Freezing one spin at a time: a lower bound for a C₁₁H₁₁ cation with one square in the Hubbard model

The neutral parent is C₁₁H₁₁, with the SMILES [CH2]C(=C)C(=C)C(=C)C1=CC=C1. Its 11 carbons, numbered in that order, have one π orbital each, and the 11 bonds are 1–2–3, 4–5, 6–7, 8–9–10–11, 2–4, 4–6, 6–8 and 8–11. The Hamiltonian is H = −t Σ hᵢⱼ + U Σ nᵢ↑nᵢ↓, where hᵢⱼ = Σσ (c†ᵢσ cⱼσ + h.c.) hops along a bond. Here t = 1 and U = 3, so energies are in units of t.

We bound E₀, the lowest energy of this finite lattice model with 10 π electrons, from below using only 11×11 matrices.

Bounds are rounded outwards (lower ones down, upper ones up), unless marked “about”. Gaps and percentages come from the printed numbers.

The Hückel levels are ±2.319, ±1.916, ±1.249, ±0.624 and 0 (three times), so 10 free electrons leave an open shell, with two in the three orbitals at 0. Minimizing the one-body part and the interaction separately gives about −12.22. From above, the best determinant found, with Sᶻ = 1, gives −6.837 and a Lanczos vector of spin 1 over 213,444 determinants gives E₀ ≤ −7.708, a correlation energy of 0.871.

Every multiplet has a state with five electrons of each spin. Write H = H↑ + H↓, where H↑ has the up spins' one-body terms and half of the interaction. The down electrons don't move in H↑ (a Falicov–Kimball model), so its minimum is found by freezing them on five atoms, raising those by 1.5, and filling the lowest five levels. H↓ has the same minimum. There are 462 patterns, in 245 symmetry classes, and all were bounded in interval arithmetic in 0.02 s. These are the lowest eight and the highest two. A bond is cut if just one of its ends holds a frozen electron.

frozen on | equivalent patterns | bonds cut | moving electrons there | energy ≥
{1, 3, 7, 8, 10} | 1 | 8 | 0.76 | −4.4612
{1, 3, 4, 9, 11} | 1 | 9 | 0.81 | −4.4204
{1, 3, 5, 9, 11} | 1 | 7 | 0.79 | −4.4194
{1, 3, 6, 9, 11} | 1 | 9 | 0.82 | −4.3969
{1, 3, 4, 7, 10} | 1 | 8 | 0.77 | −4.3749
{1, 3, 7, 9, 11} | 1 | 7 | 0.76 | −4.3558
{1, 3, 4, 7, 8} | 1 | 9 | 0.80 | −4.3504
{1, 3, 5, 8, 10} | 1 | 8 | 0.81 | −4.3131
{2, 4, 6, 7, 10} | 1 | 6 | 0.85 | −3.5325
{2, 4, 6, 7, 8} | 1 | 5 | 0.89 | −3.4594

With {1, 3, 7, 8, 10} frozen, the filled levels are −2.003, −1.446, −0.723, −0.289 and 0, and the next is 1.168. Before rounding, the filled levels add up to the table's first energy, so E₀ ≥ 2×(−4.4612) = −8.9224. That closes 73% of the distance from −12.22 to the upper bound and leaves 139% of the correlation energy.

Nothing yet makes the frozen and the moving electrons share one density, as the two spins do at Sᶻ = 0 in any multiplet. Adding Σ wᵢ(nᵢ↑ − nᵢ↓) to H↑ and subtracting it from H↓ leaves H unchanged, and keeps the halves mirror images. A moving electron now pays wᵢ and a frozen one −wᵢ. The table gives mean densities per spin and atom for the pattern above, each rounded on its own, and tuned values of w, with w₁ = 0.

equivalent atoms | frozen | moving | trial state | w
1, 3 | 1 | 0.12 | 0.50 | 0
2 | 0 | 0.69 | 0.50 | 0.2
4 | 0 | 0.47 | 0.48 | 0.19
5 | 0 | 0.69 | 0.48 | 0.07
6 | 0 | 0.70 | 0.43 | 0.19
7 | 1 | 0.13 | 0.41 | 0.02
8 | 1 | 0.21 | 0.37 | 0.06
9, 11 | 0 | 0.84 | 0.47 | 0.02
10 | 1 | 0.18 | 0.40 | 0.06

lowest patterns now | bonds cut | filled levels' sum ≥ | Σw over the pattern | energy ≥
{1, 4, 6, 9, 11} | 9 | −3.7889 | 0.42 | −4.2089
{1, 2, 6, 9, 11} | 9 | −3.7773 | 0.43 | −4.2073
{1, 2, 5, 6, 10} | 8 | −3.6845 | 0.52 | −4.2045
{2, 4, 7, 9, 11} | 9 | −3.7544 | 0.45 | −4.2044
{1, 3, 4, 7, 10} | 8 | −3.9333 | 0.27 | −4.2033
{2, 6, 7, 9, 11} | 9 | −3.7525 | 0.45 | −4.2025

So E₀ ≥ 2×(−4.2089) = −8.4178, and the gap shrinks by 42%, to 81% of the correlation energy. For other U and electron numbers N the same steps give:

U | N | a lowest pattern at w = 0 | bonds cut | E₀ ≥ | with tuned w | E₀ ≤ (determinant)
−4 | 10 | {2, 5, 6, 9, 11} | 11 | −26.932 | −26.714 | −24.946
0.5 | 10 | {1, 3, 7, 8, 10} | 8 | −11.504 | −11.362 | −11.183
2 | 10 | {1, 3, 7, 8, 10} | 8 | −9.781 | −9.359 | −8.278
4 | 10 | {1, 3, 7, 8, 10} | 8 | −8.238 | −7.687 | −5.786
8 | 10 | {1, 3, 7, 8, 10} | 8 | −6.548 | −5.993 | −3.732
16 | 10 | {1, 3, 4, 5, 7} | 5 | −5.443 | −4.858 | −2.876
3 | 8 | {1, 3, 7, 9} | 5 | −10.158 | −9.296 | −7.967
3 | 12 | {2, 4, 5, 6, 9, 11} | 8 | −5.923 | −5.418 | −3.837